Contact forces on a line: energy bounds for AAAABC with masses 3 : 2 : 1

Particles on a continuous line, at zero total momentum, have H = Σpᵢ²/2mᵢ − Σgᵢⱼ δ(xᵢ − xⱼ), with ħ = 1, masses m_A = 3, m_B = 2 and m_C = 1, and couplings g_AA = 0, g_AB = 3, g_AC = 2 and g_BC = 2. Like particles are bosons. Bound the bottom E of the spectrum of AAAABC, and test its stability.

Bounds given as decimals are rounded outwards (lower ones down, upper ones up), and decimal values of ε down. Percentages come from the printed numbers.

Pairs. If the kinetic energy is shared out as Σaᵢⱼpᵢⱼ², with pᵢⱼ conjugate to xᵢ − xⱼ, each attractive pair contributes at least −g²/4a. With μ the reduced mass, the naive a = 1/(10μ) drops the pairs' overall motion, and Hall and Post's a = (mᵢ + mⱼ)/(2μΣm) does not. Their optimized version also mixes spectators' momenta into each pᵢⱼ (particles are numbered alphabetically). Percentages are gaps to the best upper bound, relative to its size.
The attractive pairs AB, AC and BC get a = (1/12, 2/15, 3/20) and E ≥ 4 × (−27) + 4 × (−15/2) − 20/3 = −434/3 (218%), or a = (5/36, 8/45, 3/20) and E ≥ 4 × (−81/5) + 4 × (−45/8) − 20/3 = −2819/30 (107%). With p₁₅ = (p₁ − p₅)/2 − (7/40)(p₂ + p₃ + p₄) − (1/10)p₆, p₁₆ = (p₁ − p₆)/2 + (5/64)(p₂ + p₃ + p₄) + (1/8)p₅ and p₅₆ = (p₅ − p₆)/2 + (3/14)(p₁ + p₂ + p₃ + p₄), the shares can be a = (0.27727, 0.22369, 0.22301), rounded down, and E ≥ −54.83 (21%).

Orderings. Cut space into the orderings of the particles, and split each contact's g into shares y and y′ for the two orderings that meet there. In one ordering, give the particles numbers u that step up by y from left to right. Completing the squares |∂ᵢΨ + 2mᵢuᵢΨ|², with Σmu shifted to 0, absorbs those shares and leaves the energy ε = −2[Σmu² − (Σmu)²/Σm], so E ≥ min ε. One choice is y = g/2. Another is Barta's, 2mᵢuᵢ = −∂ᵢ ln ψ for ψ = exp(−Σκᵢⱼ|xᵢ − xⱼ|) with κ = μg, and then ε is ψ's local energy. Mirror images are counted together.
Here κ = 0 (AA), 18/5 (AB), 3/2 (AC) and 4/3 (BC).
ordering | ε for y = g/2 | 2mu from ψ | its ε
AAAABC | −262/15 | −51/10, −51/10, −51/10, −51/10, 196/15, 22/3 | −86.92
AAAACB | −44/3 | −51/10, −51/10, −51/10, −51/10, 14/3, 236/15 | −90.12
AAABAC | −913/15 | −51/10, −51/10, −51/10, 88/15, 21/10, 22/3 | −1477/30
AAABCA | −913/15 | −51/10, −51/10, −51/10, 88/15, 13/3, 51/10 | −106/3
AAACAB | −733/15 | −51/10, −51/10, −51/10, 5/3, −21/10, 236/15 | −5776/75
AAACBA | −892/15 | −51/10, −51/10, −51/10, 5/3, 128/15, 51/10 | −554/15
AABAAC | −197/3 | −51/10, −51/10, −4/3, 21/10, 21/10, 22/3 | −37.48
AABACA | −1753/15 | −51/10, −51/10, −4/3, 21/10, 13/3, 51/10 | −1768/75
AABCAA | −1123/15 | −51/10, −51/10, −4/3, 4/3, 51/10, 51/10 | −18.68
AACAAB | −137/3 | −51/10, −51/10, −4/3, −21/10, −21/10, 236/15 | −72.92
AACABA | −1693/15 | −51/10, −51/10, −4/3, −21/10, 128/15, 51/10 | −197/6
ABAAAC | −733/15 | −51/10, −128/15, 21/10, 21/10, 21/10, 22/3 | −1549/30
ABAACA | −257/3 | −51/10, −128/15, 21/10, 21/10, 13/3, 51/10 | −566/15
ACAAAB | −493/15 | −51/10, −13/3, −21/10, −21/10, −21/10, 236/15 | −5836/75
BAAAAC | −157/15 | −236/15, 21/10, 21/10, 21/10, 21/10, 22/3 | −91.72
Halving is limited by AABACA, where u = (0, 0, 3/2, 3, 4, 5) and E ≥ −2[245/2 − 31²/15] = −1753/15 (157%). Barta's choice is limited by BAAAAC, and gives E ≥ −91.72 (102%).

Best shares. Maximizing min ε, with y + y′ ≥ g at each contact, is a convex problem, whose solution is rounded here. The last column compares its multipliers with the orderings' probabilities in the best one-term trial state, each rounded so that they add up to 1.
ordering | y | ε | probability
AAAABC | 0, 0, 0, 2.88, 0.73 | −47.54 | 0.082 / 0.057
AAAACB | 0, 0, 0, 2.23, 1.27 | −47.59 | 0.042 / 0.029
AAABAC | 0, 0, 1.86, 0.12, 2.27 | −47.69 | 0.094 / 0.089
AAABCA | 0, 0, 2.14, 0.81, −0.27 | −47.73 | 0.063 / 0.078
AAACAB | 0, 0, 1.27, −0.23, 2.73 | −47.60 | 0.047 / 0.035
AAACBA | 0, 0, 1.36, 1.19, 0.27 | −47.75 | 0.051 / 0.061
AABAAC | 0, 0.89, 1.14, 0, 2.47 | −47.69 | 0.098 / 0.101
AABACA | 0, 1.07, 0.86, 1.46, −0.47 | −47.32 | 0.067 / 0.089
AABCAA | 0, 1.24, 1, 0.54, 0 | −47.87 | 0.056 / 0.075
AACAAB | 0, 0.37, 0.73, 0, 2.84 | −47.49 | 0.051 / 0.040
AACABA | 0, 0.4, 0.64, 1.76, 0.16 | −47.54 | 0.057 / 0.070
ABAAAC | −0.05, 2.11, 0, 0, 2.51 | −47.57 | 0.093 / 0.094
ABAACA | 0.07, 1.93, 0, 1.6, −0.51 | −47.83 | 0.066 / 0.082
ACAAAB | −0.47, 1.63, 0, 0, 2.93 | −47.66 | 0.057 / 0.047
BAAAAC | 3.05, 0, 0, 0, 2.47 | −47.66 | 0.076 / 0.053
So E ≥ −47.87, and with six decimals in y, E ≥ −47.64 (4.9%, 0.1 s).

Upper bounds. The state exp(−Σ c × gap between neighbours) is continuous if each rate c depends only on the two groups that the gap separates, and an ordering then has weight Π1/c, as does its mirror image.
Barta's ψ has c = 51/10 (A|AAABC), 236/15 (B|AAAAC), 22/3 (C|AAAAB), 51/5 (AA|AABC), 409/30 (AB|AAAC), 283/30 (AC|AAAB), 102/5 (BC|AAAA), 153/10 (AAA|ABC) and 173/15 (AAB|AAC), and the weighted mean of its unrounded ε gives E ≤ −41.29. Rates (7.4, 13, 6.5, 13, 14, 11, 17, 16, 14) give −44.85, and a sum of six such terms gives −45.43 (12 s).

Result. The same method bounds the fragments, whose energies are the break-up thresholds. For the whole cluster, −47.64 ≤ E ≤ −45.43. The thresholds obey E(AAABC) ≥ −33.97, E(AAAAB) ≥ −27.11, E(AABC) + E(AA) ≥ −21.41 and E(AAAB) + E(AC) ≥ −20.81, and the rest are no lower than the last, so AAAABC is stable by at least 11.